Weighted cluster bounds for the Hubbard model with exchange on a two-dimensional net with triangles and two sites per cell at n = 1

Spin-½ electrons move on an infinite two-dimensional lattice with sites A and B in each cell. Each cell's bonds, with the far end's cell offset in brackets, are of three types:
  α: A–B
  β: A–A(1,0), B–B(1,1)
  γ: B–A(1,0), A–B(1,1)
Each site has five bonds.

  H = Σ_bonds [−t T_ij + J S_i·S_j] + Σ_sites U d_i,

with T_ij = Σ_σ (c†_iσ c_jσ + h.c.), n_i = n_i↑ + n_i↓, d_i = n_i↑ n_i↓ and S_i the spin at i. Here t = 1, J = 1 and U = 8. There is n = 1 electron per site, and e is the ground-state energy per site. How well do clusters of 2 to 8 sites bound e from below?

Bounds are rounded outwards (lower ones down, upper ones up), and levels are rounded down unless marked “about”. Unless stated otherwise, gaps and percentages come from the printed numbers.

Single bonds. Sharing each site's terms equally among its bonds writes H as a sum of two-site operators h.
  α, 1 per cell: h = −T_12 + S_1·S_2 + 1.6(d_1 + d_2). With N = 0 to 4 electrons the lowest levels are 0, −1, −1.8947, 0.6 and 3.2.
  β, 2 per cell: the same h as α.
  γ, 2 per cell: the same h as α.
The minima add, so e ≥ [−1.8947 + 2 × (−1.8947) + 2 × (−1.8947)]/2 ≥ −4.7368.

Upper bounds come from trial states. Uncorrelated sites, filled at random so as to minimize just the on-site terms, have energy 0. A Hartree–Fock state in a doubled cell (local spins up to 0.45, hardly any net spin) gives e ≤ −0.8197. Separate strips holding 4/5 of the bonds, in matrix-product states of bond dimension 120, give e ≤ −0.8755. A gap is the distance from a lower bound to −0.8755, relative to the energy 0.8755 gained over the uncorrelated sites.

Anderson's clusters. Averaging a ground state over the lattice's symmetries keeps its energy and gives equivalent terms equal means. All sites are equivalent. So if a cluster operator h has the same total coefficient, for each type of term, as one cell of H − μ Σ n_i, then 2e − 2μ = ⟨h⟩, which is at least the lowest level λ of h over all sectors of particle number and Sᶻ. Each bound has its own best μ, and a cluster's means refer to a mixture of the lowest states of h with the right density. The table gives the lower bound on e when each total is shared equally, and when the shares are optimized. Sites are named by position, so B10 is site B of cell (1,0).
row | sites | shape | bonds | largest sector | equal weights | optimized | gap | seconds
(a) | A00 B00 A10 | triangle | 1α 1β 1γ | 9 | −2.2280 | −2.0569 | 135% | <0.1
(b) | A00 B00 A10 B11 | two triangles | 1α 2β 2γ | 36 | −1.8142 | −1.7980 | 105% | <0.1
(c) | A00 B00 A10 B11 A21 | two triangles, one dangling site | 1α 2β 3γ | 100 | −1.8658 | −1.6752 | 91% | 0.2
(d) | A00 A11 B11 A21 B22 | two triangles, one dangling site | 1α 2β 3γ | 100 | −1.8602 | −1.6700 | 91% | 0.2
(e) | A00 B00 A10 B11 A21 B21 | two triangles, two 5-rings | 2α 2β 4γ | 400 | −2.1679 | −1.6655 | 90% | 0.3
(f) | A00 B00 A10 B10 A20 B21 | three triangles | 2α 3β 3γ | 400 | −1.6747 | −1.3060 | 49% | 1
(g) | A00 B00 A10 B10 B11 A21 B21 | three triangles, two 5-rings | 3α 3β 4γ | 1225 | −1.8487 | −1.6449 | 88% | 3
(h) | A00 B00 B01 A11 B11 A21 B22 | three triangles, one dangling site | 2α 3β 4γ | 1225 | −1.7193 | −1.2934 | 48% | 5
(i) | A00 B00 A10 B10 A11 B11 A21 B21 | four triangles, two 5-rings | 4α 4β 4γ | 4900 | −1.8152 | −1.6355 | 87% | 11
(j) | A00 B00 A01 B01 A11 B11 A21 B22 | four triangles | 3α 4β 4γ | 4900 | −1.5288 | −1.2473 | 42% | 14
With equal weights (c), (d), (e), (g), (h) and (i) each lose to some smaller cluster. Optimized, (f) with 6 sites beats every equal-weight row. At equal size, optimized (h) beats (g) and (j) beats (i) despite having fewer bonds.

Number the sites as listed, from 1. Row (a) has bonds α 12, β 13, γ 23. Its optimized weights, at μ = 5.93, round to
  h = −T_12 − 2 T_13 − 2 T_23 + S_1·S_2 + 2 S_1·S_3 + 2 S_2·S_3 + 0.27 d_1 + 0.27 d_2 + 15.46 d_3 − 1.1 n_1 − 1.1 n_2 − 9.66 n_3.
With 0, 1, 2, … electrons the lowest levels are about 0.00, −10.60, −15.971, −15.974, −15.975, −14.45, −7.72. The proved minimum gives e ≥ [−15.9755 + 5.93 × 2]/2 ≥ −2.0578. A separate certificate, not shown, has less rounded coefficients, and its own minimum over all particle numbers gives −2.0569.

Row (d) has bonds α 23, β 24 35, γ 13 25 34. Its optimized weights, at μ = 4.72, round to
  h = −T_23 − 0.74 T_24 − 1.26 T_35 − 0.36 T_13 − 0.8 T_25 − 0.84 T_34 + S_2·S_3 − 0.14 S_2·S_4 + 2.14 S_3·S_5 + 0.71 S_1·S_3 + 0.3 S_2·S_5 + 0.99 S_3·S_4 − 0.1 d_1 + 5.77 d_2 + 7.49 d_3 + 1.2 d_4 + 1.64 d_5 + 0.05 n_1 − 3.01 n_2 − 4.02 n_3 − 0.97 n_4 − 1.49 n_5.
The levels are about 0.00, −5.48, −10.32, −11.83, −12.776, −12.780, −12.785, −12.46, −10.89, −7.22, −2.88. The proved minimum gives e ≥ [−12.7847 + 4.72 × 2]/2 ≥ −1.6724. A separate certificate with less rounded coefficients gives −1.6700.

Row (e) has bonds α 12 56, β 13 24, γ 14 23 36 45. Its optimized weights, at μ = 4.2, round to
  h = −T_12 − 2(T_13 + T_24)/2 − 1.64(T_14 + T_23)/2 − 0.36(T_36 + T_45)/2 + S_1·S_2 + 2(S_1·S_3 + S_2·S_4)/2 + 1.32(S_1·S_4 + S_2·S_3)/2 + 0.68(S_3·S_6 + S_4·S_5)/2 + 11.11(d_1 + d_2)/2 + 4.96(d_3 + d_4)/2 − 0.07(d_5 + d_6)/2 − 5.46(n_1 + n_2)/2 − 2.98(n_3 + n_4)/2 + 0.04(n_5 + n_6)/2.
The levels are about 0.00, −4.75, −9.12, −10.50, −11.730, −11.732, −11.735, −11.731, −11.723, −10.08, −8.40, −4.64, −0.80. The proved minimum gives e ≥ [−11.7349 + 4.2 × 2]/2 ≥ −1.6675. A separate certificate with less rounded coefficients gives −1.6655.

Row (f) has bonds α 12 34, β 13 35 46, γ 23 36 45. In its certificate, at μ = 4.64, h is the sum over rows of the coefficient times the average of the operators.
operators | equal share | mean at equal shares (uncertified) | optimized coefficient, rounded
T_ij on α bonds, total −1:
  T_12 | 1/2 | 1.08 | 0
  T_34 | 1/2 | 0.04 | −1
T_ij on β bonds, total −2:
  T_13 | 1/3 | 0.34 | −0.67
  T_35 | 1/3 | 0.75 | −0.97
  T_46 | 1/3 | 0.74 | −0.36
T_ij on γ bonds, total −2:
  T_23 | 1/3 | 0.34 | −0.67
  T_36 | 1/3 | 0.75 | −0.97
  T_45 | 1/3 | 0.74 | −0.36
d_i, total 16:
  d_1 | 1/6 | 0.05 | −0.05
  d_2 | 1/6 | 0.05 | −0.05
  d_3 | 1/6 | 0.10 | 11.42
  d_4 | 1/6 | 0.07 | 2.56
  d_5 | 1/6 | 0.05 | 1.06
  d_6 | 1/6 | 0.05 | 1.06
S_i·S_j on α bonds, total 1:
  S_1·S_2 | 1/2 | −0.64 | 0.47
  S_3·S_4 | 1/2 | 0.18 | 0.53
S_i·S_j on β bonds, total 2:
  S_1·S_3 | 1/3 | −0.005 | 0.98
  S_3·S_5 | 1/3 | −0.40 | 0.89
  S_4·S_6 | 1/3 | −0.43 | 0.13
S_i·S_j on γ bonds, total 2:
  S_2·S_3 | 1/3 | −0.005 | 0.98
  S_3·S_6 | 1/3 | −0.40 | 0.89
  S_4·S_5 | 1/3 | −0.43 | 0.13
n_i, total −9.28:
  n_1 | 1/6 | 0.98 | 0.02
  n_2 | 1/6 | 0.98 | 0.02
  n_3 | 1/6 | 1.04 | −5.92
  n_4 | 1/6 | 1.03 | −1.48
  n_5 | 1/6 | 0.99 | −0.96
  n_6 | 1/6 | 0.99 | −0.96
The levels are about 0.00, −6.63, −9.82, −10.78, −11.56, −11.892, −11.896, −11.888, −11.856, −11.65, −10.55, −8.68, −2.56. The proved minimum gives e ≥ [−11.8958 + 4.64 × 2]/2 = −1.3079. A separate certificate with less rounded coefficients gives −1.3060. Equal weights let ⟨T_12⟩ exceed ⟨T_34⟩ by 1.04, and the optimum brings both to about 0.30.

Reweighting (f) gains 0.3687, or 46% of its gap at equal weights. By the unrounded bounds of separate runs, reweighting only S_i·S_j gives 55% of that gain, only T_ij gives 29%, only d_i gives 6% and only n_i gives 5%. Reweighting all but S_i·S_j gives 78%, all but T_ij gives 76%, all but d_i gives 62% and all but n_i gives 65%.

The gap 0.4305 of (f) splits among the terms of H by the difference of their uncertified means:
term | coefficient per site | mean in the bound | in the best trial state | part of the gap
T_ij on α bonds | −0.5 | 0.30133 | 0.16563 | 0.068
T_ij on β bonds | −1 | 0.60377 | 0.35004 | 0.254
T_ij on γ bonds | −1 | 0.60377 | 0.33729 | 0.266
d_i | 8 | 0.06763 | 0.03961 | −0.224
S_i·S_j on α bonds | 0.5 | 0.03235 | 0.05554 | 0.012
S_i·S_j on β bonds | 1 | −0.25252 | −0.23491 | 0.018
S_i·S_j on γ bonds | 1 | −0.25250 | −0.21512 | 0.037

Result: −1.2473 ≤ e ≤ −0.8755, a gap of 42%. The lower bound comes from row (j), by a separate certificate that is not shown. The best mean-field energy found, −0.8197, is too high by 0.0558 to 0.4276.